The best shape of cluster for the spinless t–V model on the Laves graph at n = 1/4

Spinless fermions move on an infinite three-dimensional lattice with sites A, B, C and D in each cell. Each cell's bonds, with the far end's cell offset in brackets, are A–B, A–C, A–D, B–C(1,0,0), C–D(0,1,0), D–B(0,0,1). Each site has three bonds.

  H = Σ_bonds [−t T_ij + V n_i n_j],

with T_ij = c†_i c_j + h.c. and n_i = c†_i c_i. Here t = 1 and V = −1. There are n = 1/4 fermions per site, or 1 per cell, and e is the ground-state energy per site.

Which of these clusters of eight sites gives the highest lower bound on e? Sites are named by position, so B100 is site B of cell (1,0,0).
  (a) A000 B000 C000 D000 B001 A101 C101 D111
  (b) A000 B000 C000 D000 B001 C101 A111 D111
  (c) A000 B000 C000 A010 B010 C010 D010 B011
  (d) A000 B000 C000 D000 B001 D010 B011 C101
  (e) A000 B000 C000 D000 B001 D010 B011 C100
  (f) A000 B000 C000 A010 B010 D010 C100 D110
  (g) A000 B000 A100 B100 C100 A110 D110 B111
  (h) A000 B000 A100 C100 A110 D110 A111 B111
  (i) B010 C100 A110 B110 C110 D110 B111 D120

Bounds are rounded outwards (lower ones down, upper ones up), and a tiny safety margin can shift even round values. Gaps come from the printed numbers.

Averaging a ground state over the lattice's symmetries keeps its energy and gives equivalent terms equal means. All sites are equivalent. So if a cluster operator h has the same total coefficient, for each type of term, as one cell of H − μ Σ n_i, then 4e − μ = ⟨h⟩, which is at least the lowest level λ of h over all sectors of particle number. Each bound has its own best μ, and a cluster's means refer to a mixture of the lowest states of h with the right density. A cell has six bonds, so with the sites numbered as listed, equal weights are:
cluster | bonds | shape | weight of a bond | of a site
(a) | 12 13 14 45 57 67 78 | tree | 6/7 | 1/2
(b) | 12 13 14 45 56 68 78 | tree | 6/7 | 1/2
(c) | 12 13 37 45 46 47 78 | tree | 6/7 | 1/2
(d) | 12 13 14 36 45 58 67 | tree | 6/7 | 1/2
(e) | 12 13 14 28 36 45 67 | tree | 6/7 | 1/2
(f) | 12 13 27 36 45 46 78 | path | 6/7 | 1/2
(g) | 12 25 34 35 57 67 78 | tree | 6/7 | 1/2
(h) | 12 24 34 46 56 68 78 | tree | 6/7 | 1/2
(i) | 15 26 34 35 36 58 67 | tree | 6/7 | 1/2

Upper bounds come from trial states. Uncorrelated sites, filled at random, have energy −0.09375. A Hartree–Fock state with about equal densities on all sites gives e ≤ −0.6063. Separate rods holding 5/6 of the bonds, in matrix-product states of bond dimension 50, give e ≤ −0.5587. A gap is the distance from a lower bound to −0.6063, relative to the energy −0.09375 + 0.6063 ≈ 0.5126 gained over the uncorrelated sites.

Each bound is at its best μ. N lists the particle numbers in one optimal mixture, with uncertified probabilities.
cluster | equal weights | optimized weights | gap | N | seconds
(a) | −0.7982 | −0.6984 | 18% | 1 (0.010), 2 (0.986), others (0.004) | 0.2
(b) | −0.7745 | −0.6993 | 18% | 1 (0.057), 2 (0.886), 3 (0.057) | 0.3
(c) | −0.7859 | −0.6762 | 14% | 1 (0.048), 2 (0.907), 3 (0.043), others (0.002) | 0.3
(d) | −0.7656 | −0.6887 | 16% | 1 (0.106), 2 (0.788), 3 (0.106) | 0.2
(e) | −0.7562 | −0.6795 | 14% | 1 (0.376), 2 (0.255), 3 (0.362), 4 (0.007) | 0.2
(f) | −0.7518 | −0.7120 | 21% | 2 | 0.1
(g) | −0.7733 | −0.6695 | 12% | 1 (0.26), 2 (0.48), 3 (0.26) | 0.2
(h) | −0.7863 | −0.6759 | 14% | 2 | 0.2
(i) | −0.8074 | −0.6685 | 12% | 1 (0.10), 2 (0.80), 3 (0.10) | 0.2

Cluster (i) is best after optimization, while with equal weights (f) is best. Reweighting helps (i) most, by 0.1389.

The weights of (f), at μ = −2.43, round to
  h = −2.52(T_12 + T_36)/2 − 1.48 T_13 − 1.48(T_27 + T_46)/2 − 0.52(T_45 + T_78)/2 − 2.45(n_1 n_2 + n_3 n_6)/2 − 1.43 n_1 n_3 − 1.44(n_2 n_7 + n_4 n_6)/2 − 0.68(n_4 n_5 + n_7 n_8)/2 + 4.54(n_1 + n_3)/2 + 3.28(n_2 + n_6)/2 + 1.58(n_4 + n_7)/2 + 0.32(n_5 + n_8)/2.
With 0, 1, 2, … fermions the lowest levels are about 0.00, −0.33, −0.418, −0.409, −0.30, −0.002, 0.65, 1.81, 3.72. The proved minimum gives e ≥ [−0.4178 − 2.43]/4 ≥ −0.7120.

The weights of (g), at μ = −2.24, round to
  h = −0.88(T_12 + T_34)/2 − 2.1(T_25 + T_35)/2 − 1.31 T_57 − 1.71(T_67 + T_78)/2 − 0.56(n_1 n_2 + n_3 n_4)/2 − 1.82(n_2 n_5 + n_3 n_5)/2 − 0.29 n_5 n_7 − 3.33(n_6 n_7 + n_7 n_8)/2 + 0.6(n_1 + n_4)/2 + 1.98(n_2 + n_3)/2 + 2.53 n_5 + 1.4(n_6 + n_8)/2 + 2.45 n_7.
The levels are about 0.00, −0.437, −0.439, −0.440, −0.432, −0.30, 0.22, 0.90, 2.96. The proved minimum gives e ≥ [−0.4405 − 2.24]/4 ≥ −0.6702. A separate certificate, not shown, has less rounded coefficients, and its own minimum over all particle numbers gives −0.6695.

For (i), at μ = −2.23, h is the sum over rows of the coefficient times the average of the operators.
operators | equal share | mean at equal shares (uncertified) | optimized coefficient, rounded
T_ij, total −6:
  T_15, T_26, T_58, T_67 | 4/7 | 0.50 | −2.87
  T_34 | 1/7 | 0.35 | −0.57
  T_35, T_36 | 2/7 | 0.57 | −2.56
n_i n_j, total −6:
  n_1 n_5, n_2 n_6, n_5 n_8, n_6 n_7 | 4/7 | 0.01 | −5.08
  n_3 n_4 | 1/7 | 0.00 | −0.54
  n_3 n_5, n_3 n_6 | 2/7 | 0.13 | −0.38
n_i, total 8.92:
  n_1, n_2, n_7, n_8 | 1/2 | 0.14 | 2.31
  n_3 | 1/8 | 0.42 | 2.2
  n_4 | 1/8 | 0.07 | 0.15
  n_5, n_6 | 1/4 | 0.47 | 4.26
The levels are about 0.00, −0.443, −0.444, −0.447, −0.37, −0.28, −0.12, 0.37, 2.92. The proved minimum gives e ≥ [−0.4473 − 2.23]/4 ≥ −0.6694. A separate certificate with less rounded coefficients gives −0.6685. Equal weights let ⟨n_5⟩ exceed ⟨n_4⟩ by 0.40, and the optimum brings both to about 0.25.

The gap 0.0622 of (i) splits among the terms of H by the difference of their uncertified means:
term | coefficient per site | mean in the bound | in the best trial state | part of the gap
T_ij | −1.5 | 0.4237 | 0.3773 | 0.070
n_i n_j | −1.5 | 0.0219 | 0.0269 | −0.008

Two shapes can share H, each adding its own λ. Pairing (i) with (a), (b), (c), (d), (e), (f), (g) or (h) gains nothing at this precision.

Result: −0.6685 ≤ e ≤ −0.6063, a gap of 12%. The lower bound comes from the separate certificate for cluster (i).

With V tripled, the optimized bounds become (a) −1.1251, (b) −1.1251, (c) −1.1251, (d) −1.1251, (e) −1.1251, (f) −1.1251, (g) −1.1251, (h) −1.1251 and (i) −1.1251, so now (a), (b), (c), (d), (e), (f), (g), (h) and (i) tie for best.